Bounding an observable with 2-RDM conditions: 6 electrons in 6 orbitals of uracil with its O1–C2 bond stretched to 1.65 Å

Uracil (C₄H₄N₂O₂, SMILES O=c1cc[nH]c(=O)[nH]1, with its heavy atoms numbered from the left), with its O1–C2 bond stretched from 1.21 to 1.65 Å. Bond lengths in Å: C3–C4 1.34. We keep 6 electrons in 6 atom-centred combinations of RHF/6-31G orbitals, and freeze the other 52. They are 1 = p(O1→C2), 2 = sp(C2→O1), 3 = pz(C3), 4 = pz(C4), 5 = pz(O1), 6 = pz(C2).

H = Σ h_pq E_pq + ½ Σ (pq|rs)(E_pq E_rs − δ_qr E_ps), where E_pq = a_p†a_q + b_p†b_q, and a and b annihilate up and down electrons. Our bounds are for this finite model, defined by these rounded integrals, with h_pq = h_qp, (pq|rs) = (qp|rs) = (rs|pq) and all others zero. All energies are in millihartree.
h11 = −2621, h22 = −2384, h33 = −1640, h44 = −1259, h55 = −2418, h66 = −1948, h12 = −278, h34 = −160, h35 = 1, h36 = −100, h45 = 1, h46 = −29, h56 = −59
(11|11) = 889, (11|22) = 437, (11|33) = 194, (11|44) = 136, (11|55) = 733, (11|66) = 315, (22|22) = 765, (22|33) = 285, (22|44) = 187, (22|55) = 372, (22|66) = 576, (33|33) = 606, (33|44) = 325, (33|55) = 183, (33|66) = 302, (44|44) = 594, (44|55) = 130, (44|66) = 205, (55|55) = 766, (55|66) = 285, (66|66) = 584
(12|12) = 11, (15|15) = 48, (16|16) = 1, (23|23) = 1, (25|25) = 3, (26|26) = 70, (34|34) = 6, (36|36) = 4, (46|46) = 1, (56|56) = 2
(11|12) = −19, (11|35) = 3, (11|36) = −6, (11|46) = 2, (11|56) = −4, (22|12) = 19, (22|34) = −1, (22|35) = 1, (22|36) = −15, (22|46) = 7, (22|56) = −2, (33|12) = 1, (33|34) = −4, (33|35) = 2, (33|36) = −8, (33|45) = −1, (33|46) = 6, (33|56) = −3, (44|34) = −9, (44|35) = −1, (44|45) = 1, (44|46) = 6, (44|56) = −3, (55|12) = −20, (55|35) = 3, (55|36) = −4, (55|46) = 2, (55|56) = −6, (66|12) = 5, (66|34) = −1, (66|35) = 1, (66|36) = −11, (66|46) = 6, (66|56) = −9
(12|56) = 3, (15|16) = 2, (15|23) = −1, (15|25) = 1, (15|26) = 10, (16|25) = 2, (16|26) = 3, (23|26) = −6, (24|26) = 1, (25|26) = 6

We want two-sided bounds on A = E62², twice the amplitude for moving a pair from sp(C2→O1) to pz(C2), in the lowest singlet. Which conditions matter for it? The variational 2-RDM (two-electron reduced density matrix) lower bound, or bootstrap, is a semidefinite program. Its unknowns are the one- and two-body moments (expectation values), and it minimizes ⟨H⟩ under conditions that the true state meets. The moments that it finds, the minimizer, need not be those of any state. They can be taken real, and averaged over spin rotations and the changes of orbitals' signs that leave H unchanged. We start with the sum rules ⟨N⟩ = 6, ⟨E_pq N⟩ = 6⟨E_pq⟩ and ⟨S²⟩ = 0, and with ⟨O†O⟩ ≥ 0 for every O that removes two electrons (the P condition), adds two (Q) or moves one (G). To bound A, we minimize ⟨A⟩ or ⟨−A⟩ instead, with the ceiling ⟨H⟩ ≤ −8521.10, which is just above the energy of the trial state. At each step we try further conditions, going on to larger ones, up to a limit, if none gains much. We shortlist them by their results, and from that list keep the cheapest that narrows the range at least two thirds as much as the best. Tables also give the gain in the energy bound.

For orbital 1, say, α1 = a1†a1, β1 = b1†b1, α1′ = 1 − α1, n1 = E11, m1 = 2 − n1, q1 = n1 − 1, S1 is its spin, and s1 projects on single occupation. A configuration lists the number of electrons in each orbital. We compare with a trial state, here the lowest singlet eigenvector, at −8521.112. Its main configurations, with their weights rounded down, are 111111 16.9%, 111120 16.6%, 021120 9.0%, 112020 7.3%, 201111 7.2%, 112011 5.6%. Numbers are computed in floating point unless they are called proved. Proved bounds are rounded outwards. Unproved energies and gains can be off by 1 in their last digit, as we round them so that they add up. Working uses the printed numbers, an expectation value given without working uses the unrounded moments, and a 0 may be a small number rounded.

The trial state has ⟨A⟩ = −0.0230. Adding λA to H, made Hermitian, would change its energy by λ⟨A⟩ − ½χλ² to second order, with χ = 0.309 per hartree. So actual states with a small extra energy g can shift ⟨A⟩ by about √(2χg). P, Q and G bound the energy by −8530.267, which is g = 9.167 below the ceiling, and that suggests a range of ±0.0753. Diagonalizing H + λA for all λ shows that actual singlet states within that g shift it by −0.0804 and +0.0742 at most.

Step 1. The range is −0.1300 to 0.0664, a width of 0.1964. We always look at the end that is further from the trial state's value. Here that is the lower end, the minimizer of ⟨A⟩. We show a few of the moments, rounded, in units of 10⁻⁴. We mostly pick ones that differ a lot from the trial state's, or that A or a test below depends on.
moment | meaning | trial state | minimizer
q1 | excess electrons in p(O1→C2) | −263 | −563
q2 | excess electrons in sp(C2→O1) | 276 | 572
q2q6 | excess electrons in sp(C2→O1) times excess electrons in pz(C2) | −1125 | −1738
S3·S6 | spin correlation of pz(C3) and pz(C2) | −771 | −961
S4·S6 | spin correlation of pz(C4) and pz(C2) | −11 | 129
E62² | a pair from sp(C2→O1) to pz(C2) | −230 | −1300
E63q2 | an electron from pz(C3) to pz(C2), times excess electrons in sp(C2→O1) | 120 | 248
Against the trial state, the minimizer changes the terms of H that move no electrons by −20.04. Among the others, it saves most on moving a pair from sp(C2→O1) to pz(C2) (−7.49), then an electron from pz(C3) to pz(C2) (−3.10).

In the first two steps we search separately for broken equations ⟨[H, E_pq]⟩ = 0, and may reserve a numbered test for one of them, even if other kinds of test promise more. To find the other numbered tests, we scan thousands of simple inequalities at the minimizer, and pick a few that it breaks, favouring short ones with a large estimated gain.

(1) An eigenstate's energy doesn't change to first order when sp(C2→O1) is rotated into p(O1→C2), so ⟨[H, E12]⟩ = 0. We write out the commutator's largest terms, with the moments as plain numbers, and add the others last.
⟨[H, E12]⟩ = ⟨−430 E21m1 + 361 E21q5 − 306 E21n2 + 151 E21 − 261 E21q6 + 76 S1·S2 + 45 E51E25 + …⟩ = −430(0.4884) + 361(0.5227) − 306(0.4924) + 151(0.9047) − 261(−0.4059) + 76(−0.4514) + 45(−0.7062) + (−19.48) ≈ −15.01, which is impossible.

Erdahl's T1 condition is ⟨O†O + OO†⟩ ≥ 0 for any sum O of products of three annihilators. The three-body terms cancel.
(2) This tests the amplitude for moving an electron from pz(C3) to pz(C2) with the T1 operators u = a1a2b6, v = a1a2b3 and w = a1b2a6, writing (u,v) for ⟨u†v + vu†⟩.
(u,u) = ⟨α1α2β6 + α1′α2′β6′⟩ = ⟨¼ + ¼ q1q2 + ¼ q1q6 + ¼ q2q6 + ⅓ S1·S2 − ⅓ S1·S6 − ⅓ S2·S6⟩ = −17, which is already impossible
(v,v) = ⟨α1α2β3 + α1′α2′β3′⟩ = ⟨¼ + ¼ q1q2 + ¼ q1q3 + ¼ q2q3 + ⅓ S1·S2 − ⅓ S1·S3 − ⅓ S2·S3⟩ = 38
(w,w) = ⟨α1β2α6 + α1′β2′α6′⟩ = ⟨¼ + ¼ q1q2 + ¼ q1q6 + ¼ q2q6 − ⅓ S1·S2 + ⅓ S1·S6 − ⅓ S2·S6⟩ = 2793
(u,v) = ⟨−b6†b3 + b6†b3α1 + b6†b3α2⟩ = ⟨⅙ E63 + ⅓ E63q1 + ⅓ E63q2 + ⅙ E13E61 + ⅙ E23E62⟩ = 38
(u,w) = ⟨−a2†b6†b2a6⟩ = ⟨⅔ S2·S6⟩ = 209
(v,w) = ⟨−a6†b2†b3a2⟩ = ⟨−⅙ E63 − ⅙ E63q2 − ⅓ E23E62⟩ = 6
For O = 10u − 4v − w, (O,O) = 100(−17) + 16(38) + 2793 − 80(38) − 20(209) + 8(6) = −5471, which is impossible. The trial state gives 2339.

(3) An odd number of electrons in pz(C3), pz(C4) and pz(C2) leaves a net spin. With Y = q3 + q4 + q6 and T = S3 + S4 + S6, Y + 2Tz is odd, so its square is at least 1, and averaging over rotations gives 3Y² + 4T² ≥ 3.
⟨Y²⟩ = ⟨3 − s3 − s4 − s6 + 2 q3q4 + 2 q3q6 + 2 q4q6⟩ = 30000 − 6481 − 6396 − 4486 + 2(−2850) + 2(−1375) + 2(763) = 5713
⟨T²⟩ = ⟨¾ s3 + ¾ s4 + ¾ s6 + 2 S3·S4 + 2 S3·S6 + 2 S4·S6⟩ = ¾(6481) + ¾(6396) + ¾(4486) + 2(−4125) + 2(−961) + 2(129) ≈ 3108
⟨3Y² + 4T² − 3⟩ = 3(5713) + 4(3108) − 30000 = −429, which is impossible. The trial state gives 14.

T2 is like T1, but for products of a creator followed by two annihilators. Braces limit O to some orbitals. Three sets in braces give the orbitals for each of O's three factors. Doublet or quartet limits O to that spin. We can ask that a few orbitals have a positive reduced density matrix, with only the electron numbers and spins that the other orbitals can complete. Its higher moments are new unknowns, shared with any other condition on those orbitals. The Brillouin conditions are ⟨[H, E_pq]⟩ = 0, which holds in any eigenstate.
A condition's cost is its number of Lagrange multipliers: one for an equation or inequality, and r(r + 1)/2 for each spin block with r rows, which makes 2034 for P, Q and G.
To search for good orbitals for a type of condition, we estimate the gains of many choices for the end that we look at, solve with up to three of the most promising, and list the best for that end. Other candidates may just take the orbitals of a numbered test. In all we solve with 17 conditions, and list 10.
condition | cost | energy gain | least ⟨A⟩ | greatest ⟨A⟩ | width
(2) alone | 1 | 0.001 | −0.1278 | 0.0663 | 0.1941
(3) alone | 1 | 0.470 | −0.1293 | 0.0653 | 0.1946
(1) alone | 1 | 0.000 | −0.1295 | 0.0663 | 0.1958
T1 on {1}{2}{3,6} | 13 | 0.086 | −0.1263 | 0.0656 | 0.1919
Brillouin conditions | 15 | 0.000 | −0.1294 | 0.0653 | 0.1947
density matrix of {1,2} | 15 | 0.006 | −0.1296 | 0.0664 | 0.1960
T1 on {3,4,6} | 37 | 2.008 | −0.1179 | 0.0554 | 0.1733
density matrix of {3,4,6} | 105 | 2.664 | −0.1140 | 0.0518 | 0.1658
quartet T2 on {1,2,6}†{1,5,6}{2,5,6} | 171 | 1.196 | −0.1160 | 0.0563 | 0.1723
doublet T1 on {1,2}{1,2,6}{1,3,5,6} | 300 | 1.384 | −0.1121 | 0.0534 | 0.1655
The Brillouin conditions close 0% of the energy gap, and 1% of the range. We keep T1 on {3,4,6}.

Step 2. We look at the lower end, the minimizer of ⟨A⟩.
moment | meaning | trial state | minimizer
q1q2 | excess electrons in p(O1→C2) times excess electrons in sp(C2→O1) | −3894 | −3885
q4q5 | excess electrons in pz(C4) times excess electrons in pz(O1) | −1365 | −1523
S4·S5 | spin correlation of pz(C4) and pz(O1) | −592 | −798
S4·S6 | spin correlation of pz(C4) and pz(C2) | −11 | 147
E62² | a pair from sp(C2→O1) to pz(C2) | −230 | −1179

T2′ extends T2 by letting each of its two squares add its own single annihilators, on any of the same orbitals, to O.
(4) This tests the amplitude for moving a pair from sp(C2→O1) to pz(C2) with the T2′ operators u = q1a6, v = q2a6 and w = E62a2.
(u,u) = ⟨1 − s1⟩ = 10000 − 6021 = 3979
(v,v) = ⟨1 − s2⟩ = 10000 − 5979 = 4021
(w,w) = ⟨½ − ½ s2 − ½ q2q6⟩ = 5000 − ½(5979) − ½(−1675) = 2848
(u,v) = ⟨q1q2⟩ = −3885
(u,w) = 0
(v,w) = ⟨−E62²⟩ = 1179
For O = 5u + 5v − 2w, (O,O) = 25(3979) + 25(4021) + 4(2848) + 50(−3885) − 20(0) − 20(1179) = −6438, which is impossible. The trial state gives 7235.

(5) An odd number of electrons in pz(C3), pz(C4) and pz(O1) leaves a net spin. With Y = q3 + q4 + q5 and T = S3 + S4 + S5, Y + 2Tz is odd, so 3Y² + 4T² ≥ 3.
⟨Y²⟩ = ⟨3 − s3 − s4 − s5 + 2 q3q4 + 2 q3q5 + 2 q4q5⟩ = 30000 − 6392 − 6371 − 4276 + 2(−2896) + 2(581) + 2(−1523) = 5285
⟨T²⟩ = ⟨¾ s3 + ¾ s4 + ¾ s5 + 2 S3·S4 + 2 S3·S5 + 2 S4·S5⟩ = ¾(6392) + ¾(6371) + ¾(4276) + 2(−4124) + 2(256) + 2(−798) ≈ 3447
⟨3Y² + 4T² − 3⟩ = 3(5285) + 4(3447) − 30000 = −357, which is impossible. The trial state gives 34.

The stability condition is ⟨[O†, [H, O]]⟩ ≥ 0 for every combination O of the E_pq, which keeps N and S and so can't lower the energy.
We solve with 15 conditions, and list 9.
condition | cost | energy gain | least ⟨A⟩ | greatest ⟨A⟩ | width
(5) alone | 1 | 0.182 | −0.1169 | 0.0544 | 0.1713
(4) with any coefficients | 6 | 0.076 | −0.1148 | 0.0535 | 0.1683
Brillouin conditions | 15 | 0.048 | −0.1174 | 0.0548 | 0.1722
T2 on {1,2,6}†{2}{1,5} | 99 | 0.218 | −0.1128 | 0.0528 | 0.1656
density matrix of {1,2,6} | 105 | 1.213 | −0.0952 | 0.0415 | 0.1367
density matrix of {3,4,5} | 105 | 0.364 | −0.1159 | 0.0528 | 0.1687
T1 on {1,2,5,6} | 220 | 1.437 | −0.1009 | 0.0424 | 0.1433
density matrices of {1,2,3}, {1,2,5} and {1,2,6} | 315 | 1.823 | −0.0919 | 0.0380 | 0.1299
stability condition | 666 | 0.000 | −0.1179 | 0.0465 | 0.1644
We keep the density matrix of {1,2,6}.

Step 3. We look at the lower end, the minimizer of ⟨A⟩.
moment | meaning | trial state | minimizer
q1q5 | excess electrons in p(O1→C2) times excess electrons in pz(O1) | −1190 | −1563
q2q6 | excess electrons in sp(C2→O1) times excess electrons in pz(C2) | −1125 | −1566
S4·S5 | spin correlation of pz(C4) and pz(O1) | −592 | −790
S4·S6 | spin correlation of pz(C4) and pz(C2) | −11 | 150
E62² | a pair from sp(C2→O1) to pz(C2) | −230 | −952

(6) This tests the amplitude for moving an electron from pz(O1) to pz(C2) with the T1 operators u = a1a2a5 and v = a1a2a6.
(u,u) = ⟨α1α2α5 + α1′α2′α5′⟩ = ⟨¼ + ¼ q1q2 + ¼ q1q5 + ¼ q2q5 + ⅓ S1·S2 + ⅓ S1·S5 + ⅓ S2·S5⟩ = 0
(v,v) = ⟨α1α2α6 + α1′α2′α6′⟩ = ⟨¼ + ¼ q1q2 + ¼ q1q6 + ¼ q2q6 + ⅓ S1·S2 + ⅓ S1·S6 + ⅓ S2·S6⟩ = 0
(u,v) = ⟨−a6†a5 + a6†a5α1 + a6†a5α2⟩ = ⟨−⅙ E65 + ⅙ E65q1 + ⅙ E65q2 − ⅙ E15E61 − ⅙ E25E62⟩ = −18
For O = u + v, (O,O) = 0 + 0 + 2(−18) = −36, which is impossible. The trial state gives 0.7.

A triangle inequality says that the probabilities of an occupation pattern on three spin orbitals and of its opposite have a nonnegative sum.
We solve with 21 conditions, and list 10. From a long list like this one we also drop some at random, but never the best of all for that end.
condition | cost | energy gain | least ⟨A⟩ | greatest ⟨A⟩ | width
(6) with any coefficients | 3 | 0.007 | −0.0945 | 0.0414 | 0.1359
T1 on {1}{2}{5,6} | 13 | 0.008 | −0.0945 | 0.0414 | 0.1359
Brillouin conditions | 15 | 0.004 | −0.0950 | 0.0410 | 0.1360
density matrices of {1,2,5}, {3,4,5} and {3,4,6} | 315 | 1.374 | −0.0860 | 0.0332 | 0.1192
all triangle inequalities | 440 | 0.000 | −0.0952 | 0.0415 | 0.1367
T1 on {1,2}{1,3,5,6}{2,3,5,6} | 573 | 1.640 | −0.0820 | 0.0300 | 0.1120
density matrix of {1,2,5,6} | 860 | 2.804 | −0.0713 | 0.0207 | 0.0920
T1 on {1,2,3,5,6} | 875 | 1.783 | −0.0796 | 0.0284 | 0.1080
T2 on {1,2,6}†{1,2}{2,3,5,6} | 1266 | 0.744 | −0.0875 | 0.0358 | 0.1233
doublet T1 on {1,2,6}{2,3,5,6}{1,3,4,5,6} | 1711 | 2.357 | −0.0737 | 0.0247 | 0.0984
We keep the density matrix of {1,2,5,6}.

Step 4. We look at the lower end, the minimizer of ⟨A⟩.
moment | meaning | trial state | minimizer
S3·S6 | spin correlation of pz(C3) and pz(C2) | −771 | −939
S4·S5 | spin correlation of pz(C4) and pz(O1) | −592 | −722
S4·S6 | spin correlation of pz(C4) and pz(C2) | −11 | 119
E63 | an electron from pz(C3) to pz(C2) | 3896 | 4012
E62² | a pair from sp(C2→O1) to pz(C2) | −230 | −713

We solve with 14 conditions, and list 9.
condition | cost | energy gain | least ⟨A⟩ | greatest ⟨A⟩ | width
Brillouin conditions | 15 | 0.086 | −0.0705 | 0.0198 | 0.0903
density matrix of {3,4,6} | 105 | 1.169 | −0.0600 | 0.0115 | 0.0715
quartet T1 | 210 | 0.157 | −0.0693 | 0.0197 | 0.0890
density matrices of {3,4,5}, {3,4,6} and {3,5,6} | 315 | 1.333 | −0.0594 | 0.0096 | 0.0690
all triangle inequalities | 440 | 0.000 | −0.0713 | 0.0207 | 0.0920
stability condition | 666 | 0.000 | −0.0713 | 0.0199 | 0.0912
T1 on {3,6}{1,3,4,6}{1,2,4,5,6} | 1008 | 1.223 | −0.0608 | 0.0118 | 0.0726
T2 on {3,4,5,6}†{3,4,6}{3,4,5,6} | 2130 | 1.435 | −0.0574 | 0.0088 | 0.0662
all of T1 | 2695 | 1.923 | −0.0513 | 0.0045 | 0.0558
We keep T2 on {3,4,5,6}†{3,4,6}{3,4,5,6}.

Step 5. We look at the lower end, the minimizer of ⟨A⟩.
moment | meaning | trial state | minimizer
q2q3 | excess electrons in sp(C2→O1) times excess electrons in pz(C3) | 11 | −125
q4q5 | excess electrons in pz(C4) times excess electrons in pz(O1) | −1365 | −1413
S2·S4 | spin correlation of sp(C2→O1) and pz(C4) | 44 | 6
E62² | a pair from sp(C2→O1) to pz(C2) | −230 | −574
E51E32 | electrons from p(O1→C2) to pz(O1) and from sp(C2→O1) to pz(C3) | −11 | 88

(7) This tests the amplitude for moving two electrons from p(O1→C2) and sp(C2→O1) to pz(C3) and pz(O1) with the T1 operators u = a3a4a5 and v = a1a2a4.
(u,u) = ⟨α3α4α5 + α3′α4′α5′⟩ = ⟨¼ + ¼ q3q4 + ¼ q3q5 + ¼ q4q5 + ⅓ S3·S4 + ⅓ S3·S5 + ⅓ S4·S5⟩ = 2500 + ¼(−2958) + ¼(425) + ¼(−1413) + ⅓(−4131) + ⅓(207) + ⅓(−614) ≈ 0.8
(v,v) = ⟨α1α2α4 + α1′α2′α4′⟩ = ⟨¼ + ¼ q1q2 + ¼ q1q4 + ¼ q2q4 + ⅓ S1·S2 + ⅓ S1·S4 + ⅓ S2·S4⟩ = 2500 + ¼(−3890) + ¼(−76) + ¼(70) + ⅓(−4445) + ⅓(−17) + ⅓(6) ≈ 41
(u,v) = ⟨−a3†a5†a2a1⟩ = ⟨−⅙ E31E52 + ⅙ E51E32⟩ = −⅙(−35) + ⅙(88) = 20.5
For O = 3u − v, (O,O) = 9(0.8) + 41 − 6(20.5) ≈ −75, which is impossible. The trial state gives 19.9.

We solve with 23 conditions, and list 10.
condition | cost | energy gain | least ⟨A⟩ | greatest ⟨A⟩ | width
(7) alone | 1 | 0.005 | −0.0573 | 0.0088 | 0.0661
Brillouin conditions | 15 | 0.051 | −0.0570 | 0.0082 | 0.0652
T1 on {4}{1,3}{2,5} | 46 | 0.005 | −0.0573 | 0.0088 | 0.0661
T1 on {3,4,5,6} | 220 | 0.116 | −0.0562 | 0.0080 | 0.0642
density matrices of {1,2,3}, {1,2,4} and {3,4,6} | 315 | 0.142 | −0.0557 | 0.0078 | 0.0635
stability condition | 666 | 0.000 | −0.0574 | 0.0088 | 0.0662
density matrix of {2,3,4,6} | 860 | 0.691 | −0.0493 | 0.0015 | 0.0508
all of T1 | 2695 | 0.580 | −0.0503 | 0.0034 | 0.0537
quartet T2 on {1,2,3,5,6}†{1,3,4,5,6}{2,3,4,5,6} | 2850 | 0.350 | −0.0539 | 0.0054 | 0.0593
T2′ on {1,2,3,5,6}†{1,2,3,6}{1,2,3,5,6} | 9790 | 0.875 | −0.0470 | −0.0012 | 0.0458
We keep the density matrix of {2,3,4,6}.

For comparison, we add whole conditions to P, Q and G in place of ours.
condition | cost | energy gap | width | width with the Brillouin conditions too
all of T1 | 2695 | 2.761 | 0.0852 | 0.0850
all of T2′ | 30201 | 0.977 | 0.0492 | 0.0491

For the conditions that we kept, the Lagrange multipliers write A and −A as constants plus terms with nonnegative expectation values (sum-of-squares certificates, too long to print). Rounding them and the trial state, checking in exact arithmetic and rounding the result outwards proves −0.0494 ≤ ⟨A⟩ ≤ 0.0015.